Ground-state bootstrap of two coupled Kerr oscillators with one- and two-photon driving

Bosonic modes a and b have, with no cut-off on the number of quanta,
  H = a†²a² − 2a†a + 2(a† + a) + 0.5b†²b² − (b†² + b²) + 0.5(a†b†a + a†ab).
Bound its lowest eigenvalue E₀ on both sides.

Bounds, including derived ones, are rounded outwards (lower ones down, upper ones up). Widths and growth factors come from the printed numbers, and keep two significant digits.

Means are taken in a ground state, averaged over complex conjugation, so they are real. The equations of motion are
  [a, H] = 2a†a² + 0.5b†a + 0.5ab − 2a + 2
  [b, H] = b†b² + 0.5a†a − 2b†
Stationarity, ⟨[O, H]⟩ = 0, gives
  O = a: 2⟨a†a²⟩ + 0.5⟨ab⟩ + 0.5⟨b†a⟩ − 2⟨a⟩ + 2 = 0
  O = b: ⟨b†b²⟩ + 0.5⟨a†a⟩ − 2⟨b⟩ = 0
  O = a²: 4⟨a†a³⟩ + ⟨a²b⟩ + ⟨b†a²⟩ − 2⟨a²⟩ + 4⟨a⟩ = 0
  O = a†b: −2⟨a†b†a²⟩ + ⟨b†²ab⟩ + 0.5⟨a†a²⟩ − 0.5⟨b†ab⟩ − 0.5⟨b†²a⟩ − 2⟨ab⟩ + 2⟨b†a⟩ − 2⟨b⟩ = 0
  O = ab: 2⟨a†a²b⟩ + ⟨b†ab²⟩ + 0.5⟨a†a²⟩ + 0.5⟨ab²⟩ + 0.5⟨b†ab⟩ − 2⟨ab⟩ − 2⟨b†a⟩ + 0.5⟨a⟩ + 2⟨b⟩ = 0
No operator lowers the ground energy, so ⟨O†[H, O]⟩ ≥ 0:
  O = a: −2⟨a†²a²⟩ − ⟨a†ab⟩ + 2⟨a†a⟩ − 2⟨a⟩ ≥ 0
  O = a†: 2⟨a†²a²⟩ + ⟨a†ab⟩ + 2⟨a†a⟩ + 2⟨a⟩ + ⟨b⟩ − 2 ≥ 0
  O = b: −⟨b†²b²⟩ − 0.5⟨a†ab⟩ + 2⟨b²⟩ ≥ 0
  O = b†: ⟨b†²b²⟩ + 0.5⟨a†ab⟩ − 2⟨b²⟩ + 2⟨b†b⟩ ≥ 0
  O = a†a: −2⟨a⟩ ≥ 0
  O = a†b: 2⟨a†²b†a²b⟩ − ⟨a†b†²ab²⟩ − 0.5⟨a†²a²b⟩ + ⟨a†b†ab²⟩ + 2⟨a†ab²⟩ + 2⟨a†b†ab⟩ − ⟨b†²b²⟩ − ⟨a†ab⟩ + 2⟨b†ab⟩ + ⟨b†b²⟩ + 2⟨b²⟩ − 2⟨b†b⟩ ≥ 0

For a short certificate, H equals −12.5 + v†Gv, where the positive pivots of G's Gaussian elimination show that it is a sum of squares:
  v = (b†b, a†a, b, a, b†, a†, 1), G = [0.5, 0, −0.725, −0.0408, 0.725, 0.0408, −1.455; 0, 1, 0.3883, −0.467, 0.1117, 0.467, −1.991; −0.725, 0.3883, 1.343, −0.103, −1, 0.1266, 1.624; −0.0408, −0.467, −0.103, 0.6417, −0.1266, 0, 2.057; 0.725, 0.1117, −1, −0.1266, 1.067, 0.103, −2.349; 0.0408, 0.467, 0.1266, 0, 0.103, 0.3403, −0.524; −1.455, −1.991, 1.624, 2.057, −2.349, −0.524, 11.0927], pivots ≈ 0.50, 1.0, 0.14, 0.42, 0.0022, 0.0020, 0.043
So E₀ ≥ −12.5.

By themselves, squares O†O with O above degree 2 add nothing, since their leading terms can't cancel. They count in the rows that impose both ⟨O†O⟩ ≥ 0 and ⟨O†[H, O]⟩ ≥ 0. The table has the least and greatest ⟨H⟩ that the constraints allow, for all O up to a degree, from exactly checked semidefinite duals. The width between them is relative to 1.41, the best upper bound's gain over the best coherent state, whose energy is about −10.940.

constraints | free moments | lower | upper | width | seconds
squares only | 37 | −12.3565 | none | — | 0.06
both, degree 2 | 52 | −12.3563 | −6.23 | 4.3 | 0.1
both, degree 3 | 121 | −12.350889 | −12.326 | 0.018 | 2
both, degree 4 | 229 | −12.35085873 | −12.35085847 | 1.8×10⁻⁷ | 31

A trial state with 30 oscillator states a mode gives E₀ ≤ −12.35085872. With constraints left out at degree 3, each bound's distance from the opposite end of the best interval, [−12.35085873, −12.35085872], grows by the factor in brackets:

restriction | lower | upper
O above degree 2 only annihilates | −12.3529 (×67) | −9.30 (×120)
O above degree 2 has at most one creation operator | −12.3523 (×48) | −11.18 (×47)
no O above degree 2 mixes modes | −12.350952 (×3.1) | −11.69 (×27)
⟨O†[H, O]⟩ ≥ 0 only to degree 2, stationarity kept | −12.35122 (×12) | −11.63 (×29)
⟨O†O⟩ only to degree 2 | −12.3534 (×84) | −10.47 (×76)

With ⟨H⟩ at most the trial state's energy, the constraints bound other means, beside uncertified values.

mean of | certified at degree 3 | an optimum with squares only
a†a | [2.83722, 2.83737] | 2.84
b†b | [2.90598, 2.90606] | 2.91
a†²a² | [6.07658, 6.07712] | 6.07
a† + a | [−3.13025, −3.13013] | −3.13
a†² + a² | [3.76299, 3.76317] | 3.74
a†b + b†a | [5.26293, 5.26315] | 5.26
a†b† + ab | [5.43445, 5.43468] | 5.43
a†b†ab | [8.38265, 8.38316] | 8.39

The best coherent state, rounded to a = −1.6 and b = −1.7, gives E₀ ≤ −10.922. The ratio ⟨a†²a²⟩/⟨a†a⟩² is in [0.7547, 0.7550], so the number distribution is narrower than Poisson's. The variance of a + a† is in [0.6389, 0.6402], below the vacuum's 1. The covariance of a†a and b†b is positive, in [0.1370, 0.1383].